Pairing of 9 active electrons in levels of a periodic 4×4 tight-binding lattice: quasi-spin bounds

The model keeps four levels at ε = 0, 2, 4, 6 (in model units), with room for 1, 4, 6, 4 time-reversed pairs. Of the 9 electrons, one in level 3 stays unpaired (seniority 1), and its fixed energy 4 is left out. With p_j pairs in level j, and S₊ = Σ S_j₊ creating a pair in any state,
H = 4 p₂ + 8 p₃ + 12 p₄ − G S₊S₋, G = 0.4.
Bound the lowest energy E in this sector.

Bounds are rounded outwards (lower ones down, upper ones up), and the terms that go into them to the safe side. Gaps come from the printed numbers, unless stated otherwise.

Blocking leaves Ω = 1, 4, 5, 4 places for 4 pairs. The levels are quasi-spins 1/2, 2, 5/2, 2, with S_j₊S_j₋ = p_j(Ω_j − p_j + 1). The Fermi sea p = (1, 3, 0, 0) gives E ≤ 12 − 0.4·(1·1 + 3·2) = 9.2. The total quasi-spin is ≤ 7, so its Casimir gives S₊S₋ ≤ 4·11 = 44 and E ≥ 12 − 0.4·44 = −5.6. The state φ that attains 44 fills each level to 2/7, and has energy (2/7)·104 − 17.6 ≤ 12.12.

Schur complement. The state φ draws 4 of 14 places without replacement, so its energy variance is (4·10/13)·[960/14 − (104/14)²] ≤ 41.194. Orthogonal to φ the quasi-spin is ≤ 6, so S₊S₋ ≤ 3·10 and H ≥ 12 − 0.4·30 = 0. With φ's energy rounded down, the lower root of (12.114 − E)(0 − E) = 41.194 gives E ≥ −2.77.

Cauchy–Schwarz. With weights w = 0.15, 0.37, 0.32, 0.16 of sum 1, S₊S₋ ≤ Σ S_j₊S_j₋/w_j, so H ≥ Σ f_j(p_j) with convex f_j:
f₁ = −(0.4/0.15) p(2 − p), increments −2.67
f₂ = 4 p − (0.4/0.37) p(5 − p), increments −0.32, 1.84, 4.00, 6.16
f₃ = 8 p − (0.4/0.32) p(6 − p), increments 1.75, 4.25, 6.75, 9.25, 11.75
f₄ = 12 p − (0.4/0.16) p(5 − p), increments 2.00, 7.00, 12.00, 17.00
The 4 smallest increments end at 1.84 (next: 2.00) and give p = (1, 2, 1, 0), so E ≥ −2.667 + 1.513 + 1.75 + 0 ≥ 0.59.

Two-level pieces. Write H as a sum of three pieces, each with one step of the spectrum and a share of G, so that E is at least the sum of their minima. With q pairs above level k, a piece is tridiagonal in q, for two quasi-spins that Perron–Frobenius makes maximal.
k | piece | quasi-spins | q | lowest ≥
1 | 4 q − 0.004 S₊S₋ | 1/2, 13/2 | 3 to 4 | 11.863
2 | 4 q − 0.292 S₊S₋ | 5/2, 9/2 | 0 to 4 | −5.585
3 | 4 q − 0.104 S₊S₋ | 5, 2 | 0 to 4 | −3.207
Piece 1 has diagonal (11.864, 15.84) and off-diagonal −0.004·(√40). Shifted by −11.863, its pivots are 0.00100, 3.3 > 0.
Piece 2 has diagonal (−2.336, −1.256, 0.992, 4.408, 8.992) and off-diagonal −0.292·(√72, 12, √168, √120). Shifted by 5.585, its pivots are 3.25, 2.44, 1.54, 0.715, 0.28 > 0.
Piece 3 has diagonal (−2.912, 1.088, 5.504, 10.336, 15.584) and off-diagonal −0.104·(√112, 12, √108, √40). Shifted by 3.207, its pivots are 0.295, 0.189, 0.452, 11.0, 19 > 0.
Summing all three, E ≥ 3.07.

Barta. No off-diagonal element of H is positive, so E is at least the least local energy Hψ/ψ of any ψ > 0. With the amplitude Π x_j^p_j on each placement of the 4 pairs, Hψ/ψ = Σ 2ε_j p_j − G[4 + (Σ p_j/x_j)(Σ (Ω_j − p_j) x_j)]. For x = 1, 0.66, 0.2851, 0.1915, the five lowest of the 25 fillings p and the highest are
(0, 0, 4, 0): 32 − 0.4·(4 + 14.031·4.6911) ≥ 4.07
(1, 0, 3, 0): 24 − 0.4·(4 + 11.523·3.9762) ≥ 4.07
(1, 3, 0, 0): 12 − 0.4·(4 + 5.546·2.8515) ≥ 4.07
(0, 0, 0, 4): 48 − 0.4·(4 + 20.888·5.0655) ≥ 4.07
(0, 0, 3, 1): 36 − 0.4·(4 + 15.745·4.7847) ≥ 4.26
(0, 2, 0, 2): 32 − 0.4·(4 + 13.475·4.1285) ≥ 8.14
So E ≥ 4.07.

The projected BCS state (S₁₊ + 0.47 S₂₊ + 0.19 S₃₊ + 0.11 S₄₊)⁴|blocked⟩/4! has a squared norm of about 0.151, the t⁴ coefficient of (1 + t) (1 + 0.2209 t)⁴ (1 + 0.0361 t)⁵ (1 + 0.0121 t)⁴. It has ⟨p⟩ ≈ 0.868, 2.22, 0.707, 0.201 and, from unrounded values, Σ 2ε_j⟨p_j⟩ ≤ 16.9658 and ⟨S₊S₋⟩ ≥ 29.4292, so E ≤ 16.9658 − 0.4·29.4292 ≤ 5.195. Barta's least and greatest local energies Hψ/ψ for a converged ψ > 0 (25 components, 10 ms) give 5.167 ≤ E ≤ 5.168, with ⟨p⟩ ≈ 0.868, 2.20, 0.715, 0.213. That upper bound is a gain of 4.032 on the sea, of which this projected state misses 0.67%.

The column G = 0.4 gives the gap from each lower bound above to 5.168, as a share of that gain. The other two use their own gains, and retuned, unrounded bounds.
method | G = 0.1 | G = 0.4 | G = 1.6 | time
Casimir | 2338% | 267% | 37% | <1 ms
Schur | 2880% | 197% | 6.1% | <1 ms
Cauchy–Schwarz | 389% | 114% | 40% | 40 ms
two-level pieces | 123% | 52% | 3.0% | 30 ms
Barta | 142% | 27% | 1.2% | 30 ms